A moment bootstrap for the ionic Hubbard model on a two-dimensional net with 10-rings and four sites per cell at n = 1

Spin-½ electrons move on an infinite two-dimensional lattice with sites A, B, C and D in each cell. Each cell's bonds, with the far end's cell offset in brackets, are of four types:
  α: A–C
  β: A–D
  γ: B–D
  δ: B–C(1,0), B–C(0,1)
Coordination numbers are 2 for A and D, and 3 for B and C.

  H = −Σ_bonds t T_ij + Σ_sites [(U/2) q_i² + ε q_i],

with T_ij = Σ_σ (c†_iσ c_jσ + h.c.) and q_i = n_i − 1. Here t = 1 and U = 4; ε = −2 on A and B; ε = 2 on C and D. There is n = 1 electron per site, and e is the ground-state energy per site. Which families of operators raise the lower bound on e most?

Bounds on e are rounded outwards (lower ones down, upper ones up). Gaps and percentages come from the rounded bounds.

For any operators O_a, the matrix ⟨O_a† O_b⟩ is positive semidefinite. The expectation values (moments) of a ground state averaged over the symmetries of H, particle–hole included, obey this. So the least energy of all symmetric moments that do, and that have the given density, is a lower bound, which a sum of squares certifies. Sites are named by position, so B10 is site B of cell (1,0). The equations of motion
  [c↑(A00), H] = −2 c↑(A00) + 4(n↓(A00) − ½) c↑(A00) − [c↑(C00) + c↑(D00)],
  [c↑(B00), H] = −2 c↑(B00) + 4(n↓(B00) − ½) c↑(B00) − [c↑(D00) + c↑(C01) + c↑(C10)],
  [c↑(C11), H] = −[c↑(B01) + c↑(B10) + c↑(A11)] + 2 c↑(C11) + 4(n↓(C11) − ½) c↑(C11)
suggest which O to try.

Positive density matrices on single bonds, kept throughout, give e ≥ −2.0451. At that optimum the amplitudes g = ⟨c†_i↑ c_j↑⟩ around site B have Σg² = 3 × 0.4463² ≈ 0.598, above Pauli's limit ⟨n↑⟩(1 − ⟨n↑⟩) = 0.681 × 0.319 ≈ 0.217. Operators are taken from windows: those of radius 0 to 3, counted in bonds, around the site D00 hold 1, 3, 6 and 12 sites. Taking as O every c_i and c†_i in the largest window gives −1.4191. That optimum has Σg² = 0.294² + 2 × 0.255² ≈ 0.216. The site is empty, spin up, spin down or doubly occupied with probabilities 0.0012, 0.40255, 0.40255 and 0.1937, for which Cauchy–Schwarz allows 0.40255(√0.0012 + √0.1937)² ≈ 0.091, so no state has these moments. Adding b_iσ = (2n_i,−σ − 1)c_iσ gives −1.1638. With windows of radius 0, 1, 2 and 3 this bound is −2.0451, −1.7127, −1.1958 and −1.1638.

Upper bounds come from trial states. Uncorrelated sites, filled at random so as to minimize just the on-site terms, have energy 0. A Hartree–Fock state with no appreciable local spins and about equal densities on equivalent sites gives e ≤ −1.0278. Separate strips holding 14/15 of the bonds, in matrix-product states of bond dimension 120, give e ≤ −1.0589. A gap is the distance from a lower bound to −1.0589, relative to the energy 1.0589 gained over the uncorrelated sites.

Each round now tries every remaining family and keeps the best. One-site operators fill the window of radius 3, and the others that of radius 2, which has 5 bonds. Here a pair i, j is a bond; a triple i, j, k is any three connected sites; S is the spin. Adjoints and all spin components are included. The 3-site ρ is the density matrix of the sites A00 B00 D00, A00 C00 D00, B00 D00 C01, B00 A01 C01, B00 C01 C10 and B01 B10 C11. A ground state also has ⟨[H, O]⟩ = 0, which is tried for number-conserving O of low degree whose equation needs no new moments. Each entry is the rise of the rounded lower bound, in percent of the distance 0.1049 from −1.1638 to the upper bound, and 0 stands for anything under 0.05.
family | new moments at first | round 1 | round 2 | round 3 | round 4 | round 5 | round 6
{n_i, n_i², S_i, c†_i c_j} | 177 | 0 | 0 | 0.4 | 0.1 | 0 | 0
{c_i c_i, c_i c_j} | 53 | 0 | 0 | 0.8 | 0.2 | 0.1 | 0.1
q_i c_j | 103 | 6.5 | 1.5 | 2.6 | 2.2 | kept | kept
S_i c_j | 114 | 18.1 | kept | kept | kept | kept | kept
c†_i c_j c_j | 101 | 2.8 | 1.9 | 2.2 | 1.0 | 1.3 | kept
S_i S_j | 15 | 0 | 0 | 0 | 0 | 0 | 0
q_i q_j | 9 | 0 | 0 | 0 | 0 | 0 | 0
S_i b_j | 114 | 7.5 | 3.3 | 2.9 | kept | kept | kept
c†_i c_j c_k | 404 | 5.8 | 4.5 | kept | kept | kept | kept
c_i c_j c_k | 60 | 0 | 0 | 0.7 | 0.3 | 0 | 0.1
3-site ρ | 195 | 4.4 | 1.5 | 1.0 | 1.0 | 0.3 | 0.3
⟨[H, O]⟩ = 0 | 0 | 1.7 | 0.6 | 0.9 | 1.1 | 1.0 | 1.5
Once c†_i c_j c_k is in, the gain from {c_i c_i, c_i c_j} grows from 0% to 0.8%. Most of what q_i c_j offered in round 1 is also supplied by S_i c_j.

In the ladder each row adds to those above it. The last columns are some uncertified means at one optimum. Sums and limits use their unrounded values.
added | moments | largest matrix | seconds for this solve alone | lower bound | gap | T_ij on α | T_ij on δ | S_i·S_j on α | S_i·S_j on γ | S_i·S_j on δ | Σg² | its Cauchy–Schwarz limit
bonds only | 30 | 4 | <0.1 | −2.0451 | 93% | 1.785 | 1.785 | −0.409 | −0.409 | −0.409 | 0.598 | 0.199
c_i | 51 | 12 | <0.1 | −1.4191 | 34% | 1.176 | 1.018 | −0.572 | −0.572 | −0.543 | 0.216 | 0.091
b_i | 105 | 24 | <0.1 | −1.1638 | 9.9% | 0.993 | 0.896 | −0.251 | −0.251 | −0.250 | 0.162 | 0.179
S_i c_j | 219 | 34 | 0.1 | −1.1448 | 8.1% | 0.983 | 0.903 | −0.158 | −0.158 | −0.137 | 0.162 | 0.184
c†_i c_j c_k | 707 | 64 | 1 | −1.1401 | 7.7% | 0.977 | 0.905 | −0.151 | −0.151 | −0.133 | 0.162 | 0.184
S_i b_j | 937 | 74 | 1 | −1.1371 | 7.4% | 0.977 | 0.906 | −0.148 | −0.148 | −0.128 | 0.162 | 0.185
q_i c_j | 1098 | 84 | 2 | −1.1348 | 7.2% | 0.975 | 0.905 | −0.147 | −0.147 | −0.126 | 0.162 | 0.185
c†_i c_j c_j | 1279 | 94 | 3 | −1.1334 | 7.0% | 0.974 | 0.903 | −0.146 | −0.146 | −0.126 | 0.161 | 0.185
⟨[H, O]⟩ = 0 | 1279 | 94 | 3 | −1.1318 | 6.9% | 0.957 | 0.908 | −0.138 | −0.138 | −0.127 | 0.160 | 0.185
all the others at once | 1571 | 94 | 5 | −1.1315 | 6.9% | 0.956 | 0.908 | −0.138 | −0.138 | −0.126 | 0.160 | 0.185
A spin with three neighbours has Σ_j S_i·S_j ≥ −1.25. In the row 'b_i', site B holds a spin with probability 0.539, which allows −0.674, yet the sum is −0.752. The later rows respect this to 0.01 at that site.

From the bound −1.1318 after round 6, leaving out c_i costs 0.0394; b_i costs 0.0224; S_i c_j costs 0.0058; c†_i c_j c_k costs 0.0043; q_i c_j costs 0.0028; c†_i c_j c_j costs 0.0019; ⟨[H, O]⟩ = 0 costs 0.0016; S_i b_j costs 0.0010.

The gap 0.0726 of the best bound splits among the terms of H by the difference of their uncertified means:
term | coefficient per site | mean in the bound | in the best trial state | part of the gap
q_i² on A | 0.5 | 0.5190 | 0.5554 | 0.0182
q_i on A | −0.5 | 0.4759 | 0.5135 | −0.0188
q_i² on B | 0.5 | 0.5078 | 0.5554 | 0.0238
q_i on B | −0.5 | 0.4447 | 0.5028 | −0.0291
q_i² on C | 0.5 | 0.5078 | 0.5554 | 0.0238
q_i on C | 0.5 | −0.4447 | −0.5028 | −0.0291
q_i² on D | 0.5 | 0.5190 | 0.5554 | 0.0182
q_i on D | 0.5 | −0.4759 | −0.5135 | −0.0188
T_ij on α bonds | −0.25 | 0.9563 | 1.0072 | −0.0127
T_ij on β bonds | −0.25 | 1.2214 | 1.1254 | 0.0240
T_ij on γ bonds | −0.25 | 0.9563 | 1.0072 | −0.0127
T_ij on δ bonds | −0.5 | 0.9084 | 0.7369 | 0.0858

Result: −1.1315 ≤ e ≤ −1.0589, a gap of 6.9%. The best mean-field energy found, −1.0278, is too high by 0.0311 to 0.1037.